Closed-walk bounds for the Γ-matrix Kitaev model on the stacked honeycomb lattice, K = (2, 3)

Spins 3/2, each with five anticommuting Hermitian matrices Γ that square to 1, sit on the infinite stacked honeycomb lattice (identical layers directly above each other). Its 3D cell has two sites (A1, A2), and A2(−1,0,0) is A2 shifted by (−1,0,0) cells. Each cell's five bonds form two symmetry classes:
class 1, K₁ = 2: A1–A2, A1–A2(−1,0,0), A1–A2(0,−1,0) (in a layer, making sheets)
class 2, K₂ = 3: A1–A1(0,0,1), A2–A2(0,0,1) (between layers, making chains)
A site uses a different Γ for each of its bonds in H = Σ K ΓᵢΓⱼ. Bound the ground-state energy per site, e, without assuming a flux sector.

Bounds are rounded outwards (lower ones down, upper ones up), and any percentage after “over” down. Gaps come from the printed bounds.

Kitaev's mapping turns H into free Majorana fermions with conserved bond signs uᵢⱼ = −uⱼᵢ = ±1. For the best signs, e = −⟨|ε|⟩/2, averaged over the eigenvalues ε of Mᵢⱼ = iKuᵢⱼ. Row sums show |ε| ≤ 12. The moments μₙ = ⟨εⁿ⟩ count closed walks, and odd loops cancel against their reverses. Let w₁, w₂, w₃, w₄ be the mean product of iu around these loops, from −1 (π flux) to 1:
w₁: A1–A2–A2(0,0,1)–A1(0,0,1), three squares a cell
w₂: A1–A2–A2(0,0,1)–A2(0,0,2)–A1(0,0,2)–A1(0,0,1), three hexagons a cell
w₃: A1–A2–A2(0,0,1)–A1(0,0,1)–A2(−1,0,1)–A2(−1,0,0), six hexagons a cell
w₄: A1–A2–A1(1,0,0)–A2(1,−1,0)–A1(1,−1,0)–A2(0,−1,0), one hexagon a cell
With ΣK² = 30 at A1,
  μ₂ = 30
  μ₄ = 1590 + 432w₁
  μ₆ = 100500 + 60912w₁ + 5832w₂ + 5184w₃ + 384w₄
  μ₈ = 6962502 + 6660576w₁ + 1088640w₂ + 1071360w₃ + 79872w₄ + 823392v
where −1 ≤ v ≤ 1 averages the 87 further loops a cell that 8 steps can trace.

Cauchy–Schwarz gives e ≥ −√μ₂/2 ≥ −2.7387. An even polynomial that touches t = |ε| from above at 4 and 7 uses more:
  116816 + 13605t² − 158t⁴ + t⁶ − 74536t = (t − 4)²(t − 7)²(149 + 22t + t²) ≥ 0.
Averaging gives 74536⟨|ε|⟩ ≤ 374246 − 7344w₁ + 5832w₂ + 5184w₃ + 384w₄, which is at most 392990, at w₁ = −1, w₂ = 1, w₃ = 1 and w₄ = 1. So e ≥ −196495/74536 > −2.6363.

For a trial sector, take u = 1 along each bond as listed, but −1 on A1–A1(0,0,1), repeated in every cell. Then w₁ = −1, w₂ = 1, w₃ = 1 and w₄ = 1, and this sector has μ₄ = 1158 and μ₆ = 50988. Hölder's inequality gives e ≤ −√(μ₂³/μ₄)/2 ≤ −2.4143, and polynomials under |ε| of degree 8 and 32 give −2.5579 and −2.6150. An uncertified band sum is −2.6161.

Any even polynomial above |ε| on [0, 12] bounds e from below once every loop is given its worst flux. A linear program picks one of each degree, and Sturm's theorem checks it. The last two columns describe the uncertified optimum, and like the gap they use the loop relations.
degree | loop types | e ≥ | with loop relations | relative gap to −2.6150 | touches at t | w₁, w₂, w₃, w₄
2 | 0 | −2.7387 | −2.7387 | 4.7% | 5.5 | –
4 | 1 | −2.6989 | −2.6989 | 3.2% | 5.3, 12.0 | −1
6 | 4 | −2.6362 | −2.6362 | 0.81% | 3.9, 6.9 | −1, 1, 1, 1
8 | 13 | −2.6362 | −2.6320 | 0.65% | 3.8, 6.8, 12.0 | −1, 1, 1, 1
10 | 66 | −2.6362 | −2.6224 | 0.28% | 3.2, 6.1, 8.0 | −0.99, 1, 1, 1
The 2038 loop relations at degree 10 are among the linear inequalities that follow when two loops' signs fix that of a third.

The best lower bound is the table's entry for degree 10 with loop relations, from a separate polynomial that isn't printed. So −2.6224 ≤ e ≤ −2.6150. At degree 10 with the loop relations, w₁ ≥ −0.91 would force e ≥ −2.6138, so over 95% of those squares have π flux; and w₂ ≤ 0.89 would force e ≥ −2.6148, so over 94% of those hexagons have zero flux; and w₃ ≤ 0.88 would force e ≥ −2.6148, so over 94% of those hexagons have zero flux. Only w₁, w₂ and w₃ were tested in this way.